Partition function of an Ising ferromagnet on the complete bipartite graph K(3,5)

Spins σ = ±1 on sites a to h have H = −ΣJσσ′ over 15 bonds.
J = 1: ad, ae, af, ag, ah, bd, be, bf, bg, bh, cd, ce, cf, cg, ch
Bound ln Z at kT = 2.

Bounds are rounded outwards (lower ones down, upper ones up), and the gaps between them come from the printed numbers.

As a trial state, keep only the tree ae, af, bf, bh, cd, cf, cg. Correlations multiply along it, with t = tanh(1/2) = 0.4621, so the other bonds' J⟨σσ⟩ are: ad via fc, t³; ag via fc, t³; ah via fb, t³; bd via fc, t³; be via fa, t³; bg via fc, t³; ce via fa, t³; ch via fb, t³. Gibbs–Bogoliubov adds (8t³)/T to 8 ln 2 + 7 ln cosh(1/2), so ln Z ≥ 6.780. Retuning the tree's correlations gives 8.397, with cf moving most, to 0.997.

If a random tree contains each bond with probability ρ, then H is the mean of tree models with couplings J/ρ, and convexity bounds ln Z from above. With the three trees
ad, af, ag, bf, cd, ce, ch
ae, af, ag, ah, bd, be, cf
ah, bd, be, bg, bh, cf, cg
equally likely, ln Z ≤ 8 ln 2 + 3 ln cosh(3/2) + 4 ln cosh(3/4) ≤ 9.145. Over all 2,025 spanning trees, ρ is the effective resistance: 7/15 on every bond. That gives 8.970.

Any n sites can hold Σρ ≤ n − 1, and within that limit the best ρ evens out |J|/ρ. The densest part is the whole graph, with Σ|J| = 15 for seven tree bonds. So ln Z ≤ 8 ln 2 + 7 ln cosh(15/14) ≤ 8.970, whatever the signs.

Splitting Z by the relative signs of some spins merges them into one, which feels the sum of their fields. Each line bounds one branch's ln Z with its own best ρ, after any constant ΣJσσ′/T among the merged spins.
a = b: field 2d + 2e + 2f + 2g + 2h; 7 ln 2 + 6 ln cosh(5/4) ≤ 8.6665
a = −b: field 0; 7 ln 2 + 5 ln cosh(1/2) ≤ 5.4527
a = b = c: field 3d + 3e + 3f + 3g + 3h; 6 ln 2 + 5 ln cosh(3/2) ≤ 8.4361
a = b = −c: field d + e + f + g + h; 6 ln 2 + 5 ln cosh(1/2) ≤ 4.7595
a = −b = c: field d + e + f + g + h; 6 ln 2 + 5 ln cosh(1/2) ≤ 4.7595
a = −b = −c: field −d − e − f − g − h; 6 ln 2 + 5 ln cosh(1/2) ≤ 4.7595
The table sums Z over the branches, giving each its own retuned tree for the lower bound. The spins are picked greedily for the upper bound, in an untimed search. Gaps are relative to ln Z − 8 ln 2, which by enumeration is 2.964.
spins merged | ln Z ≥ | ln Z ≤ | gap | time
ab | 8.495 | 8.706 | 7.1% | 0.03 s
abc | 8.509 | 8.510 | 0.034% | <0.01 s

Of 30 rings of 4 bonds, none is frustrated. Enumeration gives the levels −15 (×2), −9 (×10), −5 (×6), −3 (×50), … and ln Z = 8.509. Bethe's choice ρ = 1 gives 7.347, which the bounds already show to be too low. At other temperatures, without branching, ln Z is bounded as follows.
T | tree ≥ | exact | reweighted ≤
8 | 5.60 | 5.67 | 5.80
4 | 5.81 | 6.12 | 6.51
1 | 15.70 | 15.71 | 15.79
1/2 | 30.69 | 30.69 | 30.70